Ising model on the centred rectangular lattice, with J₁, J₂, W and h

The infinite centred rectangular lattice consists of the integer points (x, y) with x + y even, with metric R² = x² + 2y². Each site has a spin σ = ±1, and H = Σ J σᵢσⱼ + Σ W σᵢσⱼσₖ − Σ h σᵢ, counting each pair once, with couplings labelled by symmetry class. W acts on every image of the triangle (0,0), (2,0), (1,1) (2 per site).

class | R² | example | pairs per site
1 | 3 | (0,0) to (1,1) | 2
2 | 4 | (0,0) to (2,0) | 1

Bound the ground-state energy per site, E₀, for (J₁, J₂, W, h) = (5, 4, −2, 4), (5, 2, −1, 3), (3, 1, 1, 4) and (−10, 4, 3, 1).

With spatial averages M = ⟨σ⟩, C = ⟨σᵢσⱼ⟩ and T = ⟨σᵢσⱼσₖ⟩, the energy per site is E = 2J₁C₁ + J₂C₂ + 2WT − hM. An inequality that holds in every state of a small cluster can be averaged over all the cluster's symmetry images. That makes it a linear constraint on these moments in any configuration, periodic or not. Below, a, b, c, … are the values on a cluster's sites, in order, and brackets give the classes of their pairs. Each step adds a constraint that the last optimum violates, and minimizes E again. The steps were picked from a wider search, with the final certificate known.

For (5, 4, −2, 4), E = −4M + 10C₁ + 4C₂ − 4T. Term by term, E ≥ −22 at the moments (M, C₁, C₂, T) = (1, −1, −1, 1).
On the pair a (0,0), b (1,1) [in class 1], L₁ = ⟨(1−a)(1−b)⟩ = 1 − 2M + C₁ ≥ 0. It was −2 at the last optimum; now linear programming gives E ≥ −18 at (0, −1, −1, 1).
On the triangle a (0,0), b (2,0), c (1,1) [ac, bc in class 1; ab in 2], ⟨(a+b+c)²⟩ = 3 + 4C₁ + 2C₂ ≥ 1, as the sum is odd, so L₂ = 1 + 2C₁ + C₂ ≥ 0. It was −2; now E ≥ −10 at (1/2, 0, −1, 1).
On (0,0), (2,0), (1,1) [ac, bc in 1; ab in 2; abc in T], L₃ = ⟨(1−a)(1−b)(1−c)⟩ = 1 − 3M + 2C₁ + C₂ − T ≥ 0. It was −5/2; now E ≥ −26/3 at (−1/3, −1, 1, 1).
On the sites of L₁, L₄ = ⟨(1+a)(1+b)⟩ = 1 + 2M + C₁ ≥ 0. It was −2/3; now E ≥ −22/3 at (−1/3, −1/3, −1/3, 1).
The certificate is E + 22/3 = (4/3)L₂ + (8/3)L₃ + 2L₄ + (4/3)(1 − T), in which no term is negative. From above, a search of periodic cells suggests σ = +1 only where x ≡ 0 mod 3 (3-site cell). Per cell 4 of 6 and 2 of 3 pairs are antiparallel, which matches the optimum, so E₀ = −22/3.
Relative to the ordering energy (a uniformly random configuration’s energy minus this one’s), 22/3, the gap went 200%, 145%, 36%, 18%, 0, and dropping one constraint reopens it to 5.2% (L₂), 36% (L₃) or 18% (L₄). For general couplings the multipliers are (7J₂ − 4J₁ − h)/3 on L₂, (4J₁ − 4J₂ + h)/3 on L₃, 2J₁ − 2J₂ on L₄ and (4J₂ − 4J₁ − 6W − h)/3 on (1 − T). Varying h alone, the proof holds for −4 ≤ h ≤ 8. Above 8 the structure is beaten by σ = −1 only where x ≡ 0 mod 2 (2-site cell), with moments (0, −1, 1, 0).

For (5, 2, −1, 3), E = −3M + 10C₁ + 2C₂ − 2T. With L₁ to L₄, E ≥ −8 at (0, −1, 1, 0).
The certificate is E + 8 = 2L₃ + (3/2)L₄ + (9/2)(1 + C₁). Take σ = −1 only where x ≡ 0 mod 2 (2-site cell). Per cell 4 of 4 and 0 of 2 pairs are antiparallel, which matches the optimum, so E₀ = −8.
Relative to the ordering energy, 8, dropping one constraint reopens the gap to 25% (L₃) or 13% (L₄). The simpler choice of σ = +1 everywhere has moments (1, 1, 1, 1), so the certificate's nonzero terms are L₄ = 4 and 1 + C₁ = 2, and it lies (3/2)·4 + (9/2)·2 = 15 above the lower bound.

For (3, 1, 1, 4), E = −4M + 6C₁ + C₂ + 2T. With L₁ to L₄, E ≥ −7 at (0, −1, 1, −1).
On (0,0), (2,0), (1,1) [ab in class 2; abc in T], ⟨(1−a)(1+b)(1−c) + (1+a)(1−b)(1−c)⟩ = 2 − 2M − 2C₂ + 2T, so L₅ = 1 − M − C₂ + T ≥ 0. It was −1; now E ≥ −17/3 at (1/3, −1/3, −1/3, −1).
The certificate is E + 17/3 = (4/3)L₁ + (7/3)L₂ + (4/3)L₅ + (2/3)(1 + T). Take σ = −1 only where x ≡ 0 mod 3 (3-site cell). Per cell 4 of 6 and 2 of 3 pairs are antiparallel, which matches the optimum, so E₀ = −17/3.
Relative to the ordering energy, 17/3, the gap went 24%, 0, and dropping one constraint reopens it to 41% (L₂) or 24% (L₅). Dropping just L₁ costs nothing. As M = 1/3 − (2/3)L₁ + (1/3)L₂ + (1/3)L₅ − (1/3)(1 + T), any configuration within ε of E₀ has 1/3 − (1/2)ε ≤ M ≤ 1/3 + (1/4)ε.

For (−10, 4, 3, 1), E = −M − 20C₁ + 4C₂ + 6T. With L₁ to L₅, E ≥ −31 at (1, 1, −1, −1).
On (0,0), (2,0) [in class 2], L₆ = ⟨(1−a)(1−b)⟩ = 1 − 2M + C₂ ≥ 0. It was −2; now E ≥ −30 at (0, 1, −1, −1).
On the sites of L₂, (a+b−c)² ≥ 1 gives L₇ = 1 − 2C₁ + C₂ ≥ 0. It was −2; now E ≥ −21 at (−1, 1, 1, −1).
The certificate is E + 21 = L₅ + 5L₇ + 10(1 − C₁) + 5(1 + T). Take σ = −1 everywhere. Per cell 0 of 2 and 0 of 1 pairs are antiparallel, which matches the optimum, so E₀ = −21.
Relative to the ordering energy, 21, the gap went 48%, 43%, 0, and dropping one constraint reopens it to 9.5% (L₅) or 43% (L₇). For general couplings the multipliers are h on L₅, J₂ + h on L₇, −2J₁ − 2J₂ − 2h on (1 − C₁) and 2W − h on (1 + T). Varying h alone, the proof holds for 0 ≤ h ≤ 6. Above 6 the structure is beaten by σ = +1 everywhere, with moments (1, 1, 1, 1).

The searches whose results were kept took 0.4 s.